Relaxation rate of a birth–death process with stimulated and spontaneous emission

A count n = 0, 1, 2, … rises by one at rate b(n) = 0.1n(n − 1) + 0.5(n + 1) (pairwise autocatalysis + stimulated and spontaneous emission) and falls by one at rate d(n) = 0.05n(n − 1)(n − 2) + 2n/(n + 3) (three-body loss + Michaelis–Menten removal). Bound the generator's gap Δ, with no cut-off on n.

Bounds are rounded outwards (lower ones down, upper ones up), and the constant B in Hardy's inequality is rounded up. Percentages come from the printed bounds.

For any observable f, the differences f(n+1) − f(n) decay under a tridiagonal matrix whose row n is −d(n), a(n) = b(n) + d(n+1), −b(n+1). Constants drop out, so its lowest level is Δ. A positive trial vector with successive ratios v(n) gives Chen's Barta-type bound Δ ≥ inf κ(n), κ = a(n) − d(n)/v(n−1) − b(n+1)v(n).
With v = 1, κ = (3n⁴ + 14n³ − 23n² − 154n)/[20(n + 3)(n + 4)], and runs 0, −0.4, −0.4, −2/35, 17/28, 19/12, …. Its least value is at n = 1, and gives no bound.

From π(n+1)/π(n) = b(n)/d(n+1), the equilibrium π runs 0.097, 0.097, 0.12, 0.16, 0.18, 0.15, 0.10, 0.057, 0.026, 0.0097, 0.0031, …, with median 4. Hardy's inequality gives Δ ≥ 1/(4B), where B is the largest product of a tail's probability and the resistance Σ1/(πb) between it and the median. From the unrounded π, the largest on each side are 0.0966 × 38.4 for n ≤ 0 and 0.200 × 2.85 for n ≥ 6. So Δ ≥ 1/(4 × 3.71) ≥ 0.0673.

To force κ ≥ x, take p(n) = b(n+1)v(n) from the pivots p(n) = a(n) − x − b(n)d(n)/p(n−1):
n | b | d | a | p at x = 0.268, rounded down | at 0.269, up
0 | 0.5 | 0 | 1 | 0.732 | 0.731
1 | 1 | 0.5 | 1.8 | 0.8489 | 0.8471
2 | 1.7 | 0.8 | 3 | 1.129 | 1.126
3 | 2.6 | 1.3 | 173/35 | 1.681 | 1.673
4 | 3.7 | 82/35 | 7.95 | 2.525 | 2.5
5 | 5 | 4.25 | 37/3 | 3.649 | 3.565
6 | 6.5 | 22/3 | 18.4 | 5.069 | 4.761
7 | 8.2 | 11.9 | 291/11 | 6.936 | 5.69
8 | 10.1 | 1004/55 | 36.8 | 9.95 | 4.129
9 | 12.2 | 26.7 | 3233/65 | 16.73 | −29.42
10 | 14.5 | 488/13 | 459/7 | – | –
As p(9) ≥ b(10), continue with v = 1. Then κ(10 + j) − 0.268 ≥ (75j⁴ + 3350j³ + 54791j² + 386032j + 979612)/[500(j + 13)(j + 14)] ≥ 0, so Δ ≥ 0.268. The pivot −29.42 shows that a finite block has a level at or below 0.269, so Δ ≤ 0.269.

The same two tests, with x optimized:
pivots kept | tail v | Δ ≥ | Δ ≤ | width over the best upper bound | seconds
2 | 1 | none | 0.588 | – | 0.1
4 | 1 | none | 0.339 | – | 0.1
6 | 1 | 0.218 | 0.283 | 24% | 0.1
7 | 1 | 0.257 | 0.2742 | 6.4% | 0.1
9 | 1 | 0.26785 | 0.26906 | 0.45% | 0.1
11 | 1 | 0.268383 | 0.268452 | 0.026% | 0.1
13 | 1 | 0.268406 | 0.268410 | 0.0015% | 0.1

So 0.268406 ≤ Δ ≤ 0.268410, a width of 0.0015% of the upper bound. Hardy reaches 25% of that bound. The test function n has ⟨b⟩/Var n ≈ 3.76/4.83, about 2.90 times that bound (uncertified).